15 free fermions in a floor plan of eleven rectangles

· · A · ·
· B C · ·
D E F · ·
G H I J K

The lettered columns are 2, 1, 1, 2 and 2 wide, and the rows, from the top, 1, 1, 3 and 3 high. Spinless fermions fill the lowest 15 levels λₙ of the continuum −∇² in their union, which has hard walls. Bound each level and the total energy. How evenly do they spread?

Bounds are rounded outwards (lower ones down, upper ones up). Gaps and percentages come from the printed bounds.

With area 39, the Li–Yau bound on the sum is 2π×15²/39 ≥ 36.24. Cutting the region into rectangles, and freeing each side that isn't entirely wall, lowers every level. A rectangle's levels are π² times the sum of (half-waves/length)² along x and y:

piece | size | hard on | levels/π²
AC | 1×2 | right, top | (1/2)² + (1/4)² = 5/16; too high: (1/2)² + (3/4)² = 13/16
B | 1×1 | left, top | (1/2)² + (1/2)² = 1/2; too high: (1/2)² + (3/2)² = 5/2
DEFGHI | 4×6 | left, bottom | (1/8)² + (1/12)² = 13/576; (1/8)² + (1/4)² = 5/64; (3/8)² + (1/12)² = 85/576; (1/8)² + (5/12)² = 109/576; (3/8)² + (1/4)² = 13/64; (3/8)² + (5/12)² = 181/576; (1/8)² + (7/12)² = 205/576; (5/8)² + (1/12)² = 229/576; (5/8)² + (1/4)² = 29/64; (3/8)² + (7/12)² = 277/576; too high: (5/8)² + (5/12)² = 325/576
JK | 4×3 | right, bottom, top | (1/8)² + (1/3)² = 73/576; (3/8)² + (1/3)² = 145/576; (1/8)² + (2/3)² = 265/576; too high: (5/8)² + (1/3)² = 289/576

Hard partitions raise every level:

piece | size | levels/π²
AC | 1×2 | too high: 1 + (1/2)² = 5/4
B | 1×1 | too high: 1 + 1 = 2
DEFGHI | 4×6 | (1/4)² + (1/6)² = 13/144; (1/4)² + (1/3)² = 25/144; (1/2)² + (1/6)² = 5/18; (1/4)² + (1/2)² = 5/16; (1/2)² + (1/3)² = 13/36; (1/2)² + (1/2)² = 1/2; (1/4)² + (2/3)² = 73/144; (3/4)² + (1/6)² = 85/144; (3/4)² + (1/3)² = 97/144; (1/2)² + (2/3)² = 25/36; too high: (1/4)² + (5/6)² = 109/144
JK | 4×3 | (1/4)² + (1/3)² = 25/144; (1/2)² + (1/3)² = 13/36; (1/4)² + (2/3)² = 73/144; (3/4)² + (1/3)² = 97/144; (1/2)² + (2/3)² = 25/36; too high: (3/4)² + (2/3)² = 145/144

Crouzeix–Raviart levels μₙ on triangles of diameter at most h give 1/λₙ ≤ 1/μₙ + (0.1893h)² (Liu). This proves λ₁₇ ≥ 7.26, which lets the Lehmann–Goerisch method turn 16 piecewise polynomial Ritz functions into lower bounds. Level by level, there are four lower bounds and two upper ones:

n | ≥ cut | ≥ enclosing 8×8 box | ≥ Liu | ≥ Lehmann | ≤ Ritz | ≤ partitioned
1 | 0.222 | 0.308 | 0.774 | 0.7788 | 0.7789 | 0.892
2 | 0.771 | 0.771 | 1.328 | 1.3360 | 1.3361 | 1.714
3 | 1.250 | 0.771 | 1.655 | 1.6661 | 1.6662 | 1.714
4 | 1.456 | 1.233 | 2.222 | 2.2432 | 2.2433 | 2.742
5 | 1.867 | 1.542 | 2.776 | 2.8101 | 2.8102 | 3.085
6 | 2.004 | 1.542 | 2.882 | 2.9102 | 2.9103 | 3.565
7 | 2.484 | 2.004 | 3.453 | 3.4902 | 3.4903 | 3.565
8 | 3.084 | 2.004 | 4.106 | 4.1641 | 4.1642 | 4.935
9 | 3.101 | 2.621 | 4.355 | 4.4258 | 4.4260 | 5.004
10 | 3.512 | 2.621 | 4.694 | 4.7727 | 4.7729 | 5.004
11 | 3.923 | 2.775 | 4.927 | 5.0091 | 5.0094 | 5.826
12 | 4.472 | 3.084 | 5.480 | 5.5808 | 5.5813 | 6.649
13 | 4.540 | 3.084 | 5.819 | 5.9282 | 5.9291 | 6.649
14 | 4.746 | 3.855 | 5.999 | 6.1149 | 6.1160 | 6.854
15 | 4.934 | 3.855 | 6.486 | 6.6289 | 6.6316 | 6.854

Below, bracketing sums the cut and partitioned columns, and the finer Liu row and the last row sum theirs. The other rows are separate runs. Rows with a polynomial degree use Lehmann–Goerisch and Ritz, on meshes that are plain or graded towards the re-entrant corners. Liu's totals are compared with the last upper bound.

method | size | total ≥ | total ≤ | gap/upper | time
bracketing | 4 and 4 pieces | 42.3 | 65.1 | 35% | –
Liu, h = 1.0 | 338 edges | 46.47 | – | 20% | 50 ms
Liu, h = 0.25 | 5672 edges | 56.95 | – | 1.6% | 0.8 s
degree 2 | 99 functions | no bound, as Ritz value 16 is 8.462 | 62.42 | – | 9 ms
degree 3 | 238 functions | 54.3 | 58.4 | 7.0% | 30 ms
degree 3, graded | 544 functions | 54.9 | 58.3 | 5.8% | 50 ms
degree 5, graded | 2436 functions | 57.8591 | 57.8658 | 0.012% | 0.2 s

A uniform gas would have 0.385 particles per unit area. The trial determinant has these densities, uncertified and rounded one by one:

   ·    · 0.01    ·    ·
   · 0.21 0.25    ·    ·
0.39 0.53 0.35    ·    ·
0.38 0.45 0.46 0.42 0.34